Choosing moments to bound the energy of a C₁₁H₁₁ radical with one pentagon in the extended Hubbard model

The molecule is C₁₁H₁₁, with the SMILES [CH2]C(=C)C=C1C(=C)C=CC1=C. Its 11 carbons, numbered in that order, have one π orbital each, and the 11 bonds are 1–2–3, 4–5–6–7, 8–9–10–11, 2–4, 5–10 and 6–8. The Hamiltonian is H = −t Σ hᵢⱼ + U Σ nᵢ↑nᵢ↓ + V Σ (nᵢ − 1)(nⱼ − 1), where hᵢⱼ = Σσ (c†ᵢσ cⱼσ + h.c.) hops along a bond. Here t = 1, U = 8 and V = 1 on the bonds, so energies are in units of t.

E₀ is the lowest energy of this finite lattice model with 11 π electrons. Which of 10 families of constraints raise a lower bound on it most?

Bounds are rounded outwards (lower ones down, upper ones up). Unless stated otherwise, gaps and percentages come from the printed numbers.

The Hückel levels are −2.334, −1.745, −1.247, −0.878, −0.330, 0, 0.445, 0.476, 1.643, 1.802 and 2.169, so 11 free electrons leave an open shell, with one in the orbital at 0, at a total of −13.07. With the interaction, the best determinant found gives E₀ ≤ −2.803, and a Lanczos vector of spin 1/2 over 213,444 determinants gives E₀ ≤ −3.849. Their difference, 1.046, serves as the correlation energy.

A ground state chosen with total Sᶻ = ½ makes the matrix ⟨A†B⟩ positive semidefinite for A, B in any list of operators, and has ⟨A†(Σnᵢ − 11)⟩ = ⟨A†(Sᶻ − ½)⟩ = 0, so the least ⟨H⟩ under these conditions is a lower bound. The first list has 1, cᵢσ, nᵢ, nᵢ↑nᵢ↓, cᵢ↑cᵢ↓, the spins Sᵢ and their adjoints. Averaging over the four permutations of the atoms that preserve H leaves 373 unknown moments, and the bound is −13.062. No state has the optimal moments found. They make atom 2 empty, single and double with probabilities p₀ = 0.000, p₁ = 1.000 and p₂ = 0.000, for which Cauchy–Schwarz limits √(⟨h₁₂⟩² + ⟨h₂₃⟩² + ⟨h₂₄⟩²) to √(8p₁)(√p₀ + √p₂) = 0.00, yet they have √(1.280² + 1.280² + 0.839²) = 2.00.

At atom 2 the equations of motion are
  [c₂↑, H] = −c₁↑ − c₃↑ − c₄↑ + 8n₂↓c₂↑ + φc₂↑,
  [n₂↓c₂↑, H] = 8n₂↓c₂↑ + φn₂↓c₂↑ − (n₂↓c₁↑ − S⁻₂c₁↓ + c†₁↓c₂↑c₂↓) − (n₂↓c₃↑ − S⁻₂c₃↓ + c†₃↓c₂↑c₂↓) − (n₂↓c₄↑ − S⁻₂c₄↓ + c†₄↓c₂↑c₂↓),
where φ = (n₁ − 1) + (n₃ − 1) + (n₄ − 1) is the potential of the other atoms.
They suggest some of these 10 candidates, each taken together with adjoints, spin-rotated images and i ↔ j:
- Hubbard operators: nᵢ↓cᵢ↑ on the 11 atoms
- bond hops: c†ᵢσ cⱼσ′ on the 11 bonds
- bond pairs: cᵢσ cⱼσ′ on the 11 bonds
- spin-dressed electrons: Sᶻᵢcⱼ↑ + S⁻ᵢcⱼ↓ on the 11 bonds
- pair-dressed holes: c†ⱼ↓cᵢ↑cᵢ↓ on the 11 bonds
- spin twists: Sᵢ×Sⱼ on the 11 bonds
- assisted hops: Σσ (nᵢ,−σ − ½)c†ᵢσ cⱼσ on the 11 bonds
- distant spin dressings: Sᶻᵢcₖ↑ + S⁻ᵢcₖ↓ on the 15 pairs i, k two bonds apart
- distant charge dressings: nᵢcₖ↑ on the 15 pairs i, k two bonds apart
- two-site density matrices: ρ ⪰ 0 on the 11 bonds

Each round tries every candidate left. The table gives the share of the remaining gap that it closes, and the best is kept. A row ends when its family is kept. We stop after four rounds. Figures for sets whose bounds aren't printed use unrounded values.

candidate | round 1 | round 2 | round 3 | round 4
Hubbard operators | 81% | 14% | 48%
bond hops | 86%
bond pairs | 69% | 22% | 28% | 7%
spin-dressed electrons | 0% | 27%
pair-dressed holes | 53% | 4% | 20% | 9%
spin twists | 0% | 7% | 6% | 17%
assisted hops | 61% | 22% | 29% | 17%
distant spin dressings | 0% | 4% | 10% | 33%
distant charge dressings | 5% | <0.1% | 2% | 13%
two-site density matrices | 46% | 6% | 15% | 3%

round | added | moments | largest block | seconds for the kept set | E₀ ≥ | gap/correlation energy
1 | bond hops | 1035 | 46 | 3.9 | −5.100 | 120%
2 | spin-dressed electrons | 1365 | 46 | 6.3 | −4.761 | 87%
3 | Hubbard operators | 1661 | 46 | 6.7 | −4.322 | 45%
4 | distant spin dressings | 2891 | 46 | 25 | −4.165 | 30%

The spin-dressed electrons work together with the bond hops: they raise the bound by under 0.001 in round 1, but by 0.339 in round 2. Once the bond hops are in, the gain from Hubbard operators falls from 7.489 to 0.176. Leaving one family out of the final set multiplies its gap by 2.4 (bond hops), 2.8 (spin-dressed electrons), 2.6 (Hubbard operators) and 1.50 (distant spin dressings).

Here are some uncertified moments of the optima found, beside the symmetry-averaged trial state's. Some spin correlations are left out.

moment | round 1 | round 2 | round 4 | trial state
⟨n₄⟩ | 1.000 | 0.998 | 1.000 | 1.000
⟨n₅⟩ | 1.000 | 1.001 | 1.000 | 1.000
⟨n₇⟩ | 1.000 | 0.999 | 1.000 | 1.000
⟨n₈⟩ | 1.000 | 1.001 | 1.000 | 1.001
⟨n₁↑n₁↓⟩ | 0.028 | 0.027 | 0.025 | 0.024
⟨n₂↑n₂↓⟩ | 0.052 | 0.054 | 0.062 | 0.059
⟨n₄↑n₄↓⟩ | 0.044 | 0.046 | 0.049 | 0.044
⟨n₅↑n₅↓⟩ | 0.056 | 0.059 | 0.065 | 0.055
⟨n₆↑n₆↓⟩ | 0.056 | 0.058 | 0.065 | 0.056
⟨n₇↑n₇↓⟩ | 0.030 | 0.030 | 0.031 | 0.030
⟨n₈↑n₈↓⟩ | 0.049 | 0.050 | 0.050 | 0.045
⟨h₁₂⟩ | 0.752 | 0.723 | 0.688 | 0.699
⟨h₂₄⟩ | 0.736 | 0.703 | 0.604 | 0.480
⟨h₄₅⟩ | 0.794 | 0.816 | 0.840 | 0.835
⟨h₅₆⟩ | 0.762 | 0.687 | 0.572 | 0.442
⟨h₆₇⟩ | 0.788 | 0.806 | 0.824 | 0.877
⟨h₆₈⟩ | 0.775 | 0.720 | 0.587 | 0.461
⟨h₈₉⟩ | 0.873 | 0.858 | 0.883 | 0.879
⟨S₁·S₂⟩ | – | −0.404 | −0.380 | −0.409
⟨S₂·S₄⟩ | – | −0.321 | −0.267 | −0.201
⟨S₄·S₅⟩ | – | −0.427 | −0.472 | −0.521
⟨S₅·S₆⟩ | – | −0.233 | −0.205 | −0.161
⟨S₆·S₇⟩ | – | −0.453 | −0.490 | −0.572
⟨S₆·S₈⟩ | – | −0.286 | −0.233 | −0.182

With the multipliers checked in interval arithmetic, the families kept give −4.165 ≤ E₀ ≤ −3.849. For other values of V, here is the bracket with the first list and Hubbard operators, and the share of it that one more family closes.

V | 0 | 2 | 4 | 8
E₀ ≤ | −3.447 | −4.351 | −6.004 | −34.167
E₀ ≥ | −4.552 | −7.063 | −13.021 | −40.663
bond hops | 4% | 59% | 74% | 42%
bond pairs | 0% | <0.1% | 0.2% | 7%
spin-dressed electrons | 62% | 23% | 5% | 2%
pair-dressed holes | 4% | 2% | 1% | 3%
spin twists | 0% | 0% | 0% | 0%
assisted hops | 0% | 6% | 7% | 2%
distant spin dressings | 20% | 13% | 3% | 1%
distant charge dressings | 1% | 45% | 60% | 44%
two-site density matrices | 0.1% | 18% | 24% | 24%